Building the Kantorovich potential of four dipoles on 7 sites of a square lattice

A finite lattice model has four dipoles, at most one per site. The sites are A (0,0), B (1,0), C (0,1), D (1,1), E (0,2), F (1,2), G (1,3):

  A B
  C D
  E F
    G

The dipolar pair energy 400/r³ is rounded to w = 400, 141, 50, 36, 15, 13 at squared distances r² = 1, 2, 4, 5, 9, 10. The mean occupations are ρ = A 0.65, B 0.3, C 0.7, D 0.55, E 0.7, F 0.35, G 0.75. A plan is a mixture of configurations (lists of occupied sites) with these means, and V is the least mean repulsion of any plan. No quantum state with these occupations has less.

The pair energies are
    B   C   D   E   F   G
A 400 400 141  50  36  13
B     141 400  36  50  15
C         400 400 141  36
D             141 400  50
E                 400 141
F                     400

Given any potential u on the sites, call a configuration's repulsion minus its sum of u its net energy. If c is the lowest of the 35 net energies, averaging gives V ≥ c + Σ u_i ρ_i. Start from the Hartree potential Σ_{j≠i} w_ij ρ_j, rounded: u = A 535, B 633, C 879, D 768, E 647, F 937, G 304. The lowest is BCFG, with c = 783 − 633 − 879 − 937 − 304 = −1970, so V ≥ −1970 + 2584.2 = 614.2.

If every lowest configuration has at most k dipoles in a set S, but ρ(S) > k, raising u on S by δ gains δ(ρ(S) − k), until a fuller configuration ties. Each step scans many sets for an S with a large gain. It lists the configurations that are lowest, then one that ties with them soonest and its present net energy.
1. S = ACEG has ρ = 2.8 but gets 2 from BCFG. ADEG has 3 there, at 536 − 535 − 768 − 647 − 304 = −1718, so δ = 252. Now u = (787, 633, 1131, 768, 899, 937, 556), c = −2474, V ≥ 815.8.
2. S = CD has ρ = 1.25 but gets 1 from ADEG, BCFG. ACDG has 2 there, at 1040 − 787 − 1131 − 768 − 556 = −2202, so δ = 272. Now u = (787, 633, 1403, 1040, 899, 937, 556), c = −2746, V ≥ 883.8.
3. S = ACEF has ρ = 2.4 but gets 2 from ACDG, ADEG, BCFG. BCEF has 3 there, at 1168 − 633 − 1403 − 899 − 937 = −2704, so δ = 42. Now u = (829, 633, 1445, 1040, 941, 979, 556), c = −2830, V ≥ 900.6.
4. S = ACEFG has ρ = 3.15 but gets 3 from ACDG, ADEG, BCEF, BCFG. ACFG has 4 there, at 1026 − 829 − 1445 − 979 − 556 = −2783, so δ = 47. Now u = (876, 633, 1492, 1040, 988, 1026, 603), c = −2971, V ≥ 907.65.
5. S = CEG has ρ = 2.15 but gets 2 from ACDG, ACFG, ADEG, BCEF, BCFG. CDEG has 3 there, at 1168 − 1492 − 1040 − 988 − 603 = −2955, so δ = 16. Now u = (876, 633, 1508, 1040, 1004, 1026, 619), c = −3003, V ≥ 910.05.
6. S = ACE has ρ = 2.05 but gets at most 2 from ACDG, ACFG, ADEG, BCEF, BCFG, CDEG. ACEF has 3 there, at 1427 − 876 − 1508 − 1004 − 1026 = −2987, so δ = 16. Now u = (892, 633, 1524, 1040, 1020, 1026, 619), c = −3035, V ≥ 910.85.
7. S = ABCEG has ρ = 3.1 but gets 3 from ACDG, ACEF, ACFG, ADEG, BCEF, CDEG. BCEG has 4 there, at 769 − 633 − 1524 − 1020 − 619 = −3027, so δ = 8. Now u = (900, 641, 1532, 1040, 1028, 1026, 627), c = −3059, V ≥ 911.65.

The lowest configurations can now be mixed into ρ, and such a plan attains the bound:
probability | configuration | repulsion | sum of u
0.3 | ADEG | 141 + 50 + 13 + 141 + 50 + 141 = 536 | 3595
0.2 | ACDG | 400 + 141 + 13 + 400 + 36 + 50 = 1040 | 4099
0.2 | BCEF | 141 + 36 + 50 + 400 + 141 + 400 = 1168 | 4227
0.1 | ACFG | 400 + 36 + 13 + 141 + 36 + 400 = 1026 | 4085
0.1 | BCEG | 141 + 36 + 15 + 400 + 36 + 141 = 769 | 3828
0.05 | ACEF | 400 + 50 + 36 + 400 + 141 + 400 = 1427 | 4486
0.05 | CDEG | 400 + 400 + 36 + 141 + 50 + 141 = 1168 | 4227
Hence V = 0.3·536 + 0.2·1040 + 0.2·1168 + 0.1·1026 + 0.1·769 + 0.05·1427 + 0.05·1168 = 911.65, which is 380.21 below the mean field, Σ_{i<j} w_ij ρ_i ρ_j = 1291.86. Relative to that 380.21, the gap was 78% initially, 7.3% after step 2, 1.1% after step 4 and 0.21% after step 6.

A state with this density exceeds V by its mean net energy above c. The next configurations are ACEG (12 above), BCFG (16 above), ACDF (79 above), ACDE (91 above), ABCF (128 above) and ADEF (233 above). So any state with this density, quantum or classical, whose repulsion is at most 912.85 has at least 90% of its probability on the seven lowest ones.